A one-dimensional mixture of one Bose gas and one Fermi gas with contact repulsion

Spinless particles fill an infinite line, with ħ = 1, total density 1 and pair potentials λc δ(x − x′). We bound the ground-state energy per particle, E, at λ = 0.02, 0.2, 1 and 2.

Species | Density | Mass | c with A | c with B
A (boson) | 0.2 | 1 | 4 | 4
B (fermion) | 0.8 | 1 | 4 | –

Bounds on E and e(γ) are rounded outwards (lower ones down, upper ones up). Gaps come from the printed numbers.

A Lieb–Liniger gas of density n, inverse mass μ and coupling g has the energy density μn³e(γ)/2, with γ = g/(μn). Here e rises from γ at weak coupling to π²/3, and is enclosed from its integral equation, at the unrounded γ. The lowest state of any symmetry is bosonic, so this is a lower bound for any set of species that share μ and g. Split H into such pieces, where the μ's of those that hold a species add to at most its 1/mass, and the g's of those that hold a pair to at most its λc. The pieces' energies add to a lower bound. Like fermions never meet, so their coupling counts as ∞.

λ | Piece | n | μ | g | γ | e(γ) ≥ | Energy
0.02 | AB | 1 | 0.0076 | 0.08 | 10.5 | 2.3466 | 0.00892
0.02 | B | 0.8 | 0.9924 | ∞ | ∞ | 3.2898 | 0.83579
So E ≥ 0.8447.
0.2 | AB | 1 | 0.076 | 0.8 | 10.5 | 2.346 | 0.0891
0.2 | B | 0.8 | 0.924 | ∞ | ∞ | 3.289 | 0.7780
So E ≥ 0.867.
1 | AB | 1 | 0.38 | 4 | 10.5 | 2.346 | 0.446
1 | B | 0.8 | 0.62 | ∞ | ∞ | 3.289 | 0.522
So E ≥ 0.96.
2 | AB | 1 | 0.76 | 8 | 10.5 | 2.346 | 0.891
2 | B | 0.8 | 0.24 | ∞ | ∞ | 3.289 | 0.202
So E ≥ 1.09.

From above, a group of species shares one Lieb–Liniger wavefunction, with μ averaged over its particles and g over its pairs. Groups that overlap are independent, and add the mean field λc n n′ for each two of their species. Separate domains divide the line; n is then the density inside one, and its energy is weighted by its share.

λ | Group | Domain (share) | n | μ | g | γ | e(γ) ≤ | Energy
0.02 | A | 1 (1) | 0.2 | 1 | 0.08 | 0.400 | 0.3030 | 0.00121
0.02 | B | 1 (1) | 0.8 | 1 | ∞ | ∞ | 3.290 | 0.84224
Mean field adds 0.01280, so E ≤ 0.8563.
0.2 | A | 1 (1) | 0.2 | 1 | 0.8 | 4.00 | 1.585 | 0.0063
0.2 | B | 1 (1) | 0.8 | 1 | ∞ | ∞ | 3.290 | 0.8422
Mean field adds 0.1280, so E ≤ 0.977.
1 | A | 1 (0.14) | 10/7 | 1 | 4 | 2.80 | 1.299 | 0.265
1 | B | 2 (0.86) | 40/43 | 1 | ∞ | ∞ | 3.290 | 1.139
So E ≤ 1.41.
2 | A | 1 (0.16) | 1.25 | 1 | 8 | 6.40 | 1.972 | 0.308
2 | B | 2 (0.84) | 20/21 | 1 | ∞ | ∞ | 3.290 | 1.194
So E ≤ 1.51.

Method | λ = 0.02 | λ = 0.2 | λ = 1 | λ = 2
E ≥, pieces of one species (0.02 s per λ) | 0.8434 | 0.848 | 0.85 | 0.85
E ≥, pieces of up to two species (0.08 s) | 0.8447 | 0.867 | 0.96 | 1.09
E ≤, all independent | 0.8563 | 0.977 | 1.50 | 2.14
E ≤, one group | 1.6450 | 1.645 | 1.65 | 1.65
E ≤, all apart | 0.9461 | 1.152 | 1.41 | 1.51
E ≤, best grouping | 0.8563 | 0.977 | 1.41 | 1.51
best gap/upper bound | 1.4% | 11% | 32% | 28%